Covering a molecule with small reduced density matrices: 7 electrons in 6 orbitals of the radical C[AsH]

The radical CH₄As (SMILES C[AsH]). Bond lengths in Å: C–As 1.97; As–H6 1.51. We keep 7 electrons in 6 localized ROHF/def2-SVP orbitals of the doublet, and freeze the other 36. Filled in the mean field: 1 = σ(C–As), 2 = σ(As–H6), 3 = sp(As). Half filled: 4 = p(As). Empty: 5 = σ*(C–As), 6 = σ*(As–H6).

H = Σ h_pq E_pq + ½ Σ (pq|rs)(E_pq E_rs − δ_qr E_ps), where E_pq = a_p†a_q + b_p†b_q, and a and b annihilate up and down electrons. Our bounds are for this finite model, defined by these rounded integrals, with h_pq = h_qp, (pq|rs) = (qp|rs) = (rs|pq) and all others zero. Repulsion integrals under 10 were replaced by their mean field. All energies are in millihartree.
h11 = −2662, h22 = −2651, h33 = −2576, h44 = −2272, h55 = −2009, h66 = −2035, h12 = −100, h13 = −162, h15 = 170, h16 = −49, h23 = −168, h25 = 58, h26 = −139, h35 = 101, h36 = −105, h56 = 14
(11|11) = 570, (11|22) = 296, (11|33) = 305, (11|44) = 319, (11|55) = 466, (11|66) = 301, (22|22) = 576, (22|33) = 306, (22|44) = 325, (22|55) = 294, (22|66) = 487, (33|33) = 483, (33|44) = 380, (33|55) = 329, (33|66) = 338, (44|44) = 385, (44|55) = 317, (44|66) = 327, (55|55) = 430, (55|66) = 300, (66|66) = 461
(13|13) = 16, (14|14) = 15, (15|15) = 113, (16|16) = 11, (23|23) = 15, (24|24) = 19, (25|25) = 12, (26|26) = 119, (34|34) = 71, (35|35) = 41, (36|36) = 43, (45|45) = 18, (46|46) = 19, (56|56) = 15
(11|12) = 14, (11|13) = 30, (11|15) = 72, (11|25) = −24, (11|26) = 41, (11|35) = −59, (11|56) = −24, (22|12) = 10, (22|15) = −46, (22|16) = 24, (22|23) = 29, (22|26) = −83, (22|36) = 63, (22|56) = −16, (33|15) = −66, (33|26) = 63, (33|35) = 12, (33|36) = −16, (33|56) = 19, (44|13) = 13, (44|15) = −49, (44|23) = 16, (44|26) = 46, (44|35) = −12, (44|36) = 15, (55|13) = 14, (55|15) = 53, (55|25) = −13, (55|26) = 41, (55|35) = −33, (55|56) = −12, (66|15) = −46, (66|16) = 16, (66|23) = 14, (66|26) = −65, (66|36) = 37
(13|15) = −10, (13|35) = −23, (14|34) = 13, (14|45) = −15, (15|26) = −13, (15|35) = −10, (16|56) = −11, (23|26) = 11, (23|35) = 10, (23|36) = 22, (24|34) = 17, (24|46) = 16, (25|56) = 12, (26|36) = −12, (34|45) = −14, (34|46) = 16, (35|36) = 16

We want to raise a lower bound on the energy E of the lowest doublet by treating small clusters of orbitals exactly. Which clusters should they be, and how much does it matter that they agree where they overlap? The variational 2-RDM (two-electron reduced density matrix) lower bound, or bootstrap, is a semidefinite program. Its unknowns are the one- and two-body moments (expectation values), and it minimizes ⟨H⟩ under conditions that the true state meets. The moments that it finds, the minimizer, need not be those of any state. They can be taken real, and averaged over spin rotations and the changes of orbitals' signs that leave H unchanged. For an open shell, averaging over rotations makes the program smaller but the bound weaker. We start with the sum rules ⟨N⟩ = 7, ⟨E_pq N⟩ = 7⟨E_pq⟩ and ⟨S²⟩ = ¾, and with ⟨O†O⟩ ≥ 0 for every O that removes two electrons (the P condition), adds two (Q) or moves one (G). At each step we try several further conditions, and keep the cheapest that gains at least two thirds as much as the best.

For orbital 1, say, α1 = a1†a1, β1 = b1†b1, α1′ = 1 − α1, n1 = E11, m1 = 2 − n1, q1 = n1 − 1, S1 is its spin, and z1, s1 and d1 project on zero, single and double occupation. A configuration lists the number of electrons in each orbital. The upper bound comes from a trial state, here the lowest doublet eigenvector, at −10942.584. Its main configurations, with their weights rounded down, are 222100 97.0%, 202102 1.0%, 022120 0.97%, 212101 0.14%, 122110 0.13%, 220120 0.10%. Numbers are computed in floating point unless they are called proved. Proved bounds are rounded outwards. Unproved energies and gains can be off by 1 in their last digit, as we round them so that they add up. Working uses the printed numbers, an expectation value given without working uses the unrounded moments, and a 0 may be a small number rounded.

Step 1. P, Q and G give −10948.270, which leaves a gap of 5.686. We show a few of the moments, rounded, in units of 10⁻⁴. We mostly pick ones that differ a lot from the trial state's, or that a test below depends on.
moment | meaning | trial state | minimizer
q4 | excess electrons in p(As) | 0 | 80
s4 | p(As) singly occupied | 10000 | 9916
z3 | sp(As) empty | 25 | 67
m2n6 | holes in σ(As–H6) times electrons in σ*(As–H6) | 464 | 543
m3n6 | holes in sp(As) times electrons in σ*(As–H6) | 76 | 205
S3·S4 | spin correlation of sp(As) and p(As) | −6 | −22
E63² | a pair from sp(As) to σ*(As–H6) | −619 | −950
Against the trial state, the minimizer changes the terms of H that move no electrons by +6.52. Among the others, it saves most on moving a pair from sp(As) to σ*(As–H6) (−1.42), then a pair from sp(As) to σ*(C–As) (−1.39), then an electron from sp(As) to σ*(As–H6) (−1.33).

Erdahl's T1 condition is ⟨O†O + OO†⟩ ≥ 0 for any sum O of products of three annihilators. The three-body terms cancel. T2 is like T1, but for products of a creator followed by two annihilators. The negative eigenvalues of the whole T1 matrix, over spin orbitals, add up to −1018 in those units, with most weight on products of the orbitals 246 (17%), 145 (16%), 236 (8%) and 345 (7%). Those of T2 add up to −5366, led by 6†46 (4%), 6†15 (4%), 5†26 (4%) and 5†45 (4%).

To find the numbered tests, we scan thousands of simple inequalities at the minimizer, and pick a few that it breaks, favouring short ones with a large estimated gain.

(1) W = 2 S3·S4 + S2·S3 vanishes unless sp(As) has an unpaired electron. If only orbital 4 has one too, W ≥ −3/2, and if only 2 has, W ≥ −¾. If both have, W is ¾ in the quartet and −¾ ± ½√3 in the doublets. So, rounding down, W ≥ −(13/8) s3.
⟨(13/8) s3 + 2 S3·S4 + S2·S3⟩ = (13/8)(16) + 2(−22) + (−8) = −26, which is impossible. The trial state gives 26.8.

(2) An odd number of electrons in sp(As) and p(As) leaves a net spin. With Y = 2 m2 + m3 − q4 − 2 n6 and T = S3 + S4, Y + 2Tz is odd, so its square is at least 1, and averaging over rotations gives 3Y² + 4T² ≥ 3.
⟨Y²⟩ = ⟨1 + 4 m2 + m3 + 4 n6 + 8 z2 + 2 z3 − s4 + 8 d6 + 4 m2m3 − 4 m2q4 − 8 m2n6 − 2 m3q4 − 4 m3n6 + 4 q4n6⟩ = 10000 + 4(282) + 150 + 4(312) + 8(124) + 2(67) − 9916 + 8(153) + 4(107) − 4(49) − 8(543) − 2(82) − 4(205) + 4(49) = 60
⟨T²⟩ = ⟨¾ s3 + ¾ s4 + 2 S3·S4⟩ = ¾(16) + ¾(9916) + 2(−22) = 7405
⟨3Y² + 4T² − 3⟩ = 3(60) + 4(7405) − 30000 = −200, which is impossible. The trial state gives 459.

We can ask that a few orbitals have a positive reduced density matrix, with only the electron numbers and spins that the other orbitals can complete. Its higher moments are new unknowns, shared with any other condition on those orbitals.
A condition's cost is its number of Lagrange multipliers: one for an equation or inequality, and r(r + 1)/2 for each spin block with r rows, which makes 2034 for P, Q and G. Its least eigenvalue is that of its matrix at the current minimizer, in the moments' units, with a row for each distinct product of operators. Its gain is the rise in the bound when we add it and solve again. A density matrix has a row for each allowed state. Higher moments are chosen to make the least eigenvalue as large as possible, even where kept conditions share them.
We rank the small sets of orbitals by an estimate of their gain, and try the leading ones and a few others. Once we have kept two sets of four orbitals, we rank only sets of three, and try a set of four only if a test points to it or it was a runner-up in the last step.
condition | cost | least eigenvalue | gain
density matrix of {1,3,5} | 104 | −1.8 | 0.539
density matrix of {1,4,5} | 104 | −4.1 | 0.502
density matrix of {2,3,4} | 104 | −2.8 | 0.172
density matrix of {2,3,6} | 104 | −2.0 | 0.722
density matrix of {2,4,6} | 104 | −4.5 | 0.526
density matrix of {1,2,5,6} | 846 | −1.5 | 1.697
density matrix of {2,3,4,6} | 846 | −1.8 | 1.882
We keep the density matrix of {2,3,4,6}, and the gap falls to 3.804.

T2′ extends T2 by letting each of its two squares add its own single annihilators, on any of the same orbitals, to O. Braces limit O to some orbitals. Doublet or quartet limits O to that spin. An independent density matrix keeps its higher moments to itself, which matters only if it has two or more orbitals in common with another. Three-positivity is ⟨O†O⟩ ≥ 0 for every O with terms of degree one and three, with the three-body moments as new unknowns.
How much of that density matrix was needed? Each of these follows from it, and is tried in its place.
condition | cost | least eigenvalue | gain | part of its gain
T1 on {2,3,4,6} | 220 | −58 | 1.046 | 56%
quartet T2 on {2,3,4,6} | 300 | −22 | 0.661 | 35%
density matrices of {2,3,4}, {2,3,6}, {2,4,6} and {3,4,6} | 416 | −4.5 | 1.326 | 70%
independent density matrices of {2,3,4}, {2,3,6}, {2,4,6} and {3,4,6} | 416 | – | 1.234 | 66%
T2′ on {2,3,4,6} | 2928 | −74 | 1.601 | 85%
T1 on {2,3,4,6} plus T2′ on {2,3,4,6} | 3148 | – | 1.605 | 85%
three-positivity on {2,3,4,6} | 5732 | −61 | 1.816 | 96%

Step 2.
moment | meaning | trial state | minimizer
d5 | σ*(C–As) doubly occupied | 120 | 142
m1n6 | holes in σ(C–As) times electrons in σ*(As–H6) | 13 | 157
n5n6 | electrons in σ*(C–As) times electrons in σ*(As–H6) | 15 | 179
S1·S4 | spin correlation of σ(C–As) and p(As) | −8 | 17
E51² | a pair from σ(C–As) to σ*(C–As) | −1972 | −2076

(3) This tests the amplitude for moving an electron from σ(C–As) to σ*(C–As) with the T2 operators u = b5†a1a5, v = b5†a3a5 and w = b4†a4a5, writing (u,v) for ⟨u†v + vu†⟩.
(u,u) = ⟨α1α5β5′ + α1′α5′β5⟩ = ⟨½ n5 − d5 + ⅔ S1·S5⟩ = ½(292) − 142 + ⅔(1) ≈ 4.7
(v,v) = ⟨α3α5β5′ + α3′α5′β5⟩ = ⟨½ n5 − d5 + ⅔ S3·S5⟩ = ½(292) − 142 + ⅔(0) = 4
(w,w) = ⟨α4β4′α5 + α4′β4α5′⟩ = ⟨½ s4 + ⅔ S4·S5⟩ = ½(9956) + ⅔(−9) = 4972
(u,v) = ⟨a3†a1α5 − a3†a1β5⟩ = ⟨−⅙ E31n5 − ⅓ E51E35⟩ = −⅙(95) − ⅓(−48) ≈ 0.2
(u,w) = ⟨−a4†b5†b4a1⟩ = ⟨−⅙ E51 − ⅙ E51q4 − ⅓ E41E54⟩ = −⅙(−31) − ⅙(−1) − ⅓(839) ≈ −274
(v,w) = ⟨−a4†b5†b4a3⟩ = ⟨−⅙ E53 − ⅙ E53q4 − ⅓ E43E54⟩ = −⅙(−51) − ⅙(−1) − ⅓(585) ≈ −186
For O = 13u + 9v + w, (O,O) = 169(4.7) + 81(4) + 4972 + 234(0.2) + 26(−274) + 18(−186) ≈ −4335, which is impossible. The trial state gives 3180.

(4) This tests the amplitude for moving an electron from σ(C–As) to σ*(C–As) with the T2 operators u = E41a5, v = E41a1 and w = E45a5.
(u,u) = ⟨½ m1 + ½ n5 + ½ m1q4 − ½ m1n5 − ½ q4n5 − 2 S1·S4⟩ = ½(266) + ½(292) + ½(24) − ½(512) − ½(38) − 2(17) = −18, which is already impossible
(v,v) = ⟨½ − ½ m1 − ½ q4 + z1 + ½ m1q4⟩ = 5000 − ½(266) − ½(39) + 117 + ½(24) = 4976.5
(w,w) = ⟨½ + ½ q4 − ½ n5 + d5 − ½ q4n5⟩ = 5000 + ½(39) − ½(292) + 142 − ½(38) = 4996.5
(u,v) = ⟨−½ E51m1 − ½ E51q4 − ½ E41E54⟩ = −½(5) − ½(−1) − ½(839) = −421.5
(u,w) = ⟨½ E51n5 + ½ E41E54⟩ = ½(0) + ½(839) = 419.5
(v,w) = ⟨½ E51²⟩ = ½(−2076) = −1038
For O = 14u + v − w, (O,O) = 196(−18) + 4976.5 + 4996.5 + 28(−421.5) − 28(419.5) − 2(−1038) = −15027, which is impossible. The trial state gives 6596.

condition | cost | least eigenvalue | gain if independent | gain
density matrix of {1,3,5} | 104 | −1.5 | – | 0.547
density matrix of {1,4,5} | 104 | −4.8 | – | 0.452
density matrix of {1,5,6} | 104 | −2.9 | – | 0.335
density matrix of {2,3,5} | 104 | −0.17 | 0.002 | 0.006
density matrix of {1,2,5,6} | 846 | −1.1 | 1.177 | 1.182
density matrix of {1,3,4,5} | 846 | −1.6 | 1.330 | 1.330
density matrix of {1,3,5,6} | 846 | −1.2 | 1.791 | 1.870
We keep the density matrix of {1,3,5,6}, and the gap falls to 1.934.

Step 3.
moment | meaning | trial state | minimizer
d5 | σ*(C–As) doubly occupied | 120 | 140
m2n5 | holes in σ(As–H6) times electrons in σ*(C–As) | 14 | 66
S4·S5 | spin correlation of p(As) and σ*(C–As) | −8 | 21
E51 | an electron from σ(C–As) to σ*(C–As) | −37 | −33
E51² | a pair from σ(C–As) to σ*(C–As) | −1972 | −2033

The negative eigenvalues of T1 add up to −306, led by 145 (33%), 246 (10%), 256 (9%) and 156 (5%). Those of T2 add up to −1512, led by 5†45 (11%), 4†15 (7%), 1†14 (5%) and 1†15 (4%).

(5) The spin of p(As) can couple to σ*(C–As) only while that holds one electron, and S4·S5 is −¾ in a singlet and ¼ in a triplet. So S4·S5 ≤ ¼ s5.
⟨¼ s5 − S4·S5⟩ = ¼(20) − 21 = −16, which is impossible. The trial state gives 14.8.

condition | cost | least eigenvalue | gain if independent | gain
density matrix of {4,5} | 15 | −8.0 | – | 0.041
density matrix of {1,2,3} | 104 | −0.32 | 0.021 | 0.080
density matrix of {1,4,5} | 104 | −4.7 | 0.293 | 0.383
density matrix of {2,4,5} | 104 | −3.4 | 0.082 | 0.082
density matrix of {3,4,5} | 104 | −3.0 | 0.081 | 0.135
density matrix of {1,3,4,5} | 846 | −1.7 | 0.583 | 0.663
We keep the density matrix of {1,3,4,5}, and the gap falls to 1.271.

Step 4.
moment | meaning | trial state | minimizer
m1m2 | holes in σ(C–As) times holes in σ(As–H6) | 9 | 39
m2n5 | holes in σ(As–H6) times electrons in σ*(C–As) | 14 | 58
n5n6 | electrons in σ*(C–As) times electrons in σ*(As–H6) | 15 | 60
E21 | an electron from σ(C–As) to σ(As–H6) | 31 | 68
E51E62 | electrons from σ(C–As) to σ*(C–As) and from σ(As–H6) to σ*(As–H6) | 302 | 483
Against the trial state, the minimizer changes the terms of H that move no electrons by +2.50. Among the others, it saves most on moving an electron from σ(C–As) to σ(As–H6) (−0.61), then two electrons from σ(C–As) and σ(As–H6) to σ*(C–As) and σ*(As–H6) (−0.47), then a pair from σ(As–H6) to σ*(As–H6) (−0.38).

(6) This tests the amplitude for moving an electron from σ(C–As) to σ(As–H6) with the T2 operators u = b1†a2a6, v = b1†a1a6 and w = b2†a1a6.
(u,u) = ⟨β1′α2α6 + β1α2′α6′⟩ = ⟨½ m2 − ¼ m1m2 + ¼ m1n6 − ¼ m2n6 + ⅓ S1·S2 + ⅓ S1·S6 + ⅓ S2·S6⟩ = ½(262) − ¼(39) + ¼(47) − ¼(492) + ⅓(−9) + ⅓(−4) + ⅓(1) = 6
(v,v) = ⟨α1β1′α6 + α1′β1α6′⟩ = ⟨½ m1 − z1 + ⅔ S1·S6⟩ = ½(242) − 103 + ⅔(−4) ≈ 15.3
(w,w) = ⟨α1β2′α6 + α1′β2α6′⟩ = ⟨½ m1 − ¼ m1m2 − ¼ m1n6 + ¼ m2n6 + ⅓ S1·S2 + ⅓ S1·S6 + ⅓ S2·S6⟩ = ½(242) − ¼(39) − ¼(47) + ¼(492) + ⅓(−9) + ⅓(−4) + ⅓(1) = 218.5
(u,v) = ⟨−a2†a1 + a2†a1β1′ + a2†a1α6⟩ = ⟨−½ E21 + ½ E21m1 + ⅙ E21n6 − ⅙ E61E26⟩ = −½(68) + ½(20) + ⅙(47) − ⅙(−17) ≈ −13.3
(u,w) = ⟨−a2†b2†b1a1⟩ = ⟨−½ E21²⟩ = −½(38) = −19
(v,w) = ⟨b2†b1α1′ − b2†b1α6⟩ = ⟨½ E21m1 − ⅓ E21n6 − ⅙ E61E26⟩ = ½(20) − ⅓(47) − ⅙(−17) ≈ −2.8
For O = 9u + 6v + w, (O,O) = 81(6) + 36(15.3) + 218.5 + 108(−13.3) + 18(−19) + 12(−2.8) ≈ −557, which is impossible. The trial state gives 768.

condition | cost | least eigenvalue | gain if independent | gain
density matrix of {1,2,3} | 104 | −0.47 | 0.048 | 0.088
density matrix of {1,2,5} | 104 | −0.57 | 0.057 | 0.085
density matrix of {1,2,6} | 104 | −0.52 | 0.069 | 0.124
density matrix of {4,5,6} | 104 | 0.02 | 0.000 | 0.000
We keep the density matrix of {1,2,6}, and the gap falls to 1.147.

Step 5.
moment | meaning | trial state | minimizer
m1n6 | holes in σ(C–As) times electrons in σ*(As–H6) | 13 | 47
m2n5 | holes in σ(As–H6) times electrons in σ*(C–As) | 14 | 56
n5n6 | electrons in σ*(C–As) times electrons in σ*(As–H6) | 15 | 62
E21 | an electron from σ(C–As) to σ(As–H6) | 31 | 60
E51E62 | electrons from σ(C–As) to σ*(C–As) and from σ(As–H6) to σ*(As–H6) | 302 | 472

The negative eigenvalues of T1 add up to −102, led by 256 (14%), 155 (8%), 156 (8%) and 266 (8%). Those of T2 add up to −593, led by 3†26 (5%), 2†15 (4%), 2†26 (4%) and 3†34 (4%).

condition | cost | least eigenvalue | gain if independent | gain
density matrix of {1,2,3} | 104 | −0.32 | 0.013 | 0.065
density matrix of {1,2,5} | 104 | −0.50 | 0.030 | 0.045
density matrix of {2,3,5} | 104 | −0.58 | 0.011 | 0.033
density matrix of {4,5,6} | 104 | −0.22 | 0.002 | 0.003
We keep the density matrix of {1,2,3}, and the gap falls to 1.082.

These five additions cost 2746. Leaving out each addition in turn would lose 1.646, 1.078, 0.643, 0.101 and 0.065. For comparison, P, Q and G would leave 2.492 with the density matrices of all triples at a cost of 2080, or 1.787 with all of T1 at a cost of 2695, or 0.053 with all of T2′ at a cost of 30201.

For the member of the multiplet with Sz = S, which S₊ annihilates, instead of the average over rotations, P, Q and G alone would cost 5772 and leave an energy gap of 1.716.

For the conditions that we kept, the Lagrange multipliers write H as a constant plus terms with nonnegative expectation values (a sum-of-squares certificate, too long to print). Rounding them and the trial state, checking in exact arithmetic and rounding the result outwards proves −10943.667 ≤ E ≤ −10942.584.
Evaluating the certificate in the trial state shows where the remaining gap is, rounded so as to add up: 0.065 in P, 0.109 in Q, 0.225 in G, 0.294 in the density matrix of {2,3,4,6}, 0.156 in the density matrix of {1,3,5,6}, 0.095 in the density matrix of {1,3,4,5}, 0.042 in the density matrix of {1,2,6} and 0.096 in the density matrix of {1,2,3}.